Projector identities for a valence-bond solid on a graph of five sites and five bonds

H is a sum over bonds i–j of polynomials in x = Sᵢ·Sⱼ (ħ = 1). Enclose its lowest eigenvalue E₀ for
  (a) spins 1, 1, 3/2, 1, 1/2, with x² + 3x on 1–2; 2x² + 6x on 1–3, 2–3; 2x² + 9x on 3–4; x on 4–5
  (b) spins 1, 1, 3/2, 1, 1/2, with x² + 5x on 1–2; 2x² + 7x on 1–3, 2–3; 2x² + 9x on 3–4; x on 4–5
  (c) spins 1, 1, 2, 5/2, 3/2, with x² + 2x on 1–2; x² + 6x on 1–3, 2–3; 2x³ + 31x² + 152x on 3–4; 4x on 4–5
  (d) spins 1, 1, 3/2, 1, 1/2, with x² + 3x on 1–2; 2x² + 9x on 1–3, 2–3; 2x² + 7x on 3–4; x on 4–5

Bounds are rounded outwards (lower ones down, upper ones up). Percentages come from the rounded numbers as printed.

(a) On a bond of total spin S, x = [S(S+1) − sᵢ(sᵢ+1) − sⱼ(sⱼ+1)]/2, which gives each term's whole spectrum:
bonds | S | x | term
1–2 | 0, 1, 2 | −2, −1, 1 | −2, −2, 4
1–3, 2–3 | 1/2, 3/2, 5/2 | −5/2, −1, 3/2 | −5/2, −4, 27/2
3–4 | 1/2, 3/2, 5/2 | −5/2, −1, 3/2 | −10, −7, 18
4–5 | 1/2, 3/2 | −1, 1/2 | −1, 1/2
The least values give E₀ ≥ −2 + 2·(−4) − 10 − 1 = −21.

Following Affleck, Kennedy, Lieb and Tasaki, split each spin s into 2s spins ½, put m singlets on each bond, and symmetrize each site. A bond then has S ≤ sᵢ + sⱼ − m. Expanding this state in coherent states shows that its ⟨x⟩ is (sᵢ + 1)(sⱼ + 1) times the mean of Ωᵢ·Ωⱼ for unit vectors with the weight Π(1 − Ωᵢ·Ωⱼ)ᵐ. On a bond in no loop, that mean is −m/(m + 2). On a loop of L single bonds it is (u + uᴸ⁻¹)/(1 + 3uᴸ), with u = −1/3. In the valence-bond state,
  1–2: m = 1 and S ≤ 1, so (x + 2)(x + 1) = x² + 3x + 2 vanishes and the term is −2
  1–3, 2–3: m = 1 and S ≤ 3/2, so (2x + 5)(x + 1) = 2x² + 7x + 5 vanishes and the term is −5 − x, with ⟨x⟩ = 2·(5/2)·(−1/4) = −5/4
  3–4: m = 1 and S ≤ 3/2, so (2x + 5)(x + 1) = 2x² + 7x + 5 vanishes and the term is −5 + 2x, with ⟨x⟩ = 2·(5/2)·(−1/3) = −5/3
  4–5: m = 1 and S ≤ 1/2, so x = −1 and the term is −1
This gives ⟨H⟩ = −2 + 2·(−15/4) − 25/3 − 1 = −113/6 ≤ −18.8333.

Hence −21 ≤ E₀ ≤ −18.8333, a gap of 14% of the combined range of the leftover multiples of x (16). Numerically (uncertified) E₀ ≈ −18.9582, so the lower bound has 94% of the slack.

(b) The spectra are
bonds | S | x | term
1–2 | 0, 1, 2 | −2, −1, 1 | −6, −4, 6
1–3, 2–3 | 1/2, 3/2, 5/2 | −5/2, −1, 3/2 | −5, −5, 15
3–4 | 1/2, 3/2, 5/2 | −5/2, −1, 3/2 | −10, −7, 18
4–5 | 1/2, 3/2 | −1, 1/2 | −1, 1/2
The least values give E₀ ≥ −6 + 2·(−5) − 10 − 1 = −27.

In the valence-bond state,
  1–2: m = 1 and S ≤ 1, so (x + 2)(x + 1) = x² + 3x + 2 vanishes and the term is −2 + 2x, with ⟨x⟩ = 2·2·(−1/4) = −1
  1–3, 2–3: m = 1 and S ≤ 3/2, so (2x + 5)(x + 1) = 2x² + 7x + 5 vanishes and the term is −5
  3–4: m = 1 and S ≤ 3/2, so (2x + 5)(x + 1) = 2x² + 7x + 5 vanishes and the term is −5 + 2x, with ⟨x⟩ = 2·(5/2)·(−1/3) = −5/3
  4–5: m = 1 and S ≤ 1/2, so x = −1 and the term is −1
This gives ⟨H⟩ = −4 + 2·(−5) − 25/3 − 1 = −70/3 ≤ −23.3333.

Hence −27 ≤ E₀ ≤ −23.3333, a gap of 26% of the combined range of the leftover multiples of x (14). Numerically E₀ ≈ −23.4486, so the lower bound has 97% of the slack.

(c) The spectra are
bonds | S | x | term
1–2 | 0, 1, 2 | −2, −1, 1 | 0, −1, 3
1–3, 2–3 | 1, 2, 3 | −3, −1, 2 | −9, −5, 16
3–4 | 1/2, 3/2, 5/2, 7/2, 9/2 | −7, −11/2, −3, 1/2, 5 | −231, −231, −231, 84, 1785
4–5 | 1, 2, 3, 4 | −21/4, −13/4, −1/4, 15/4 | −21, −13, −1, 15
The least values give E₀ ≥ −1 + 2·(−9) − 231 − 21 = −271.

In the valence-bond state,
  1–2: m = 1 and S ≤ 1, so (x + 2)(x + 1) = x² + 3x + 2 vanishes and the term is −2 − x, with ⟨x⟩ = 2·2·(−1/4) = −1
  1–3, 2–3: m = 1 and S ≤ 2, so (x + 3)(x + 1) = x² + 4x + 3 vanishes and the term is −3 + 2x, with ⟨x⟩ = 2·3·(−1/4) = −3/2
  3–4: m = 2 and S ≤ 5/2, so (x + 7)(2x + 11)(x + 3) = 2x³ + 31x² + 152x + 231 vanishes and the term is −231
  4–5: m = 3 and S ≤ 1, so x = −21/4 and the term is −21
This gives ⟨H⟩ = −1 + 2·(−6) − 231 − 21 = −265.

Hence −271 ≤ E₀ ≤ −265, a gap of 26% of the combined range of the leftover multiples of x (23). Numerically E₀ ≈ −265.0000, so the lower bound has all of the slack.

(d) The spectra are
bonds | S | x | term
1–2 | 0, 1, 2 | −2, −1, 1 | −2, −2, 4
1–3, 2–3 | 1/2, 3/2, 5/2 | −5/2, −1, 3/2 | −10, −7, 18
3–4 | 1/2, 3/2, 5/2 | −5/2, −1, 3/2 | −5, −5, 15
4–5 | 1/2, 3/2 | −1, 1/2 | −1, 1/2
The least values give E₀ ≥ −2 + 2·(−10) − 5 − 1 = −28.

In the valence-bond state,
  1–2: m = 1 and S ≤ 1, so (x + 2)(x + 1) = x² + 3x + 2 vanishes and the term is −2
  1–3, 2–3: m = 1 and S ≤ 3/2, so (2x + 5)(x + 1) = 2x² + 7x + 5 vanishes and the term is −5 + 2x, with ⟨x⟩ = 2·(5/2)·(−1/4) = −5/4
  3–4: m = 1 and S ≤ 3/2, so (2x + 5)(x + 1) = 2x² + 7x + 5 vanishes and the term is −5
  4–5: m = 1 and S ≤ 1/2, so x = −1 and the term is −1
This gives ⟨H⟩ = −2 + 2·(−15/2) − 5 − 1 = −23.

Hence −28 ≤ E₀ ≤ −23, a gap of 31% of the combined range of the leftover multiples of x (16). Numerically E₀ ≈ −23.0000, so the lower bound has all of the slack.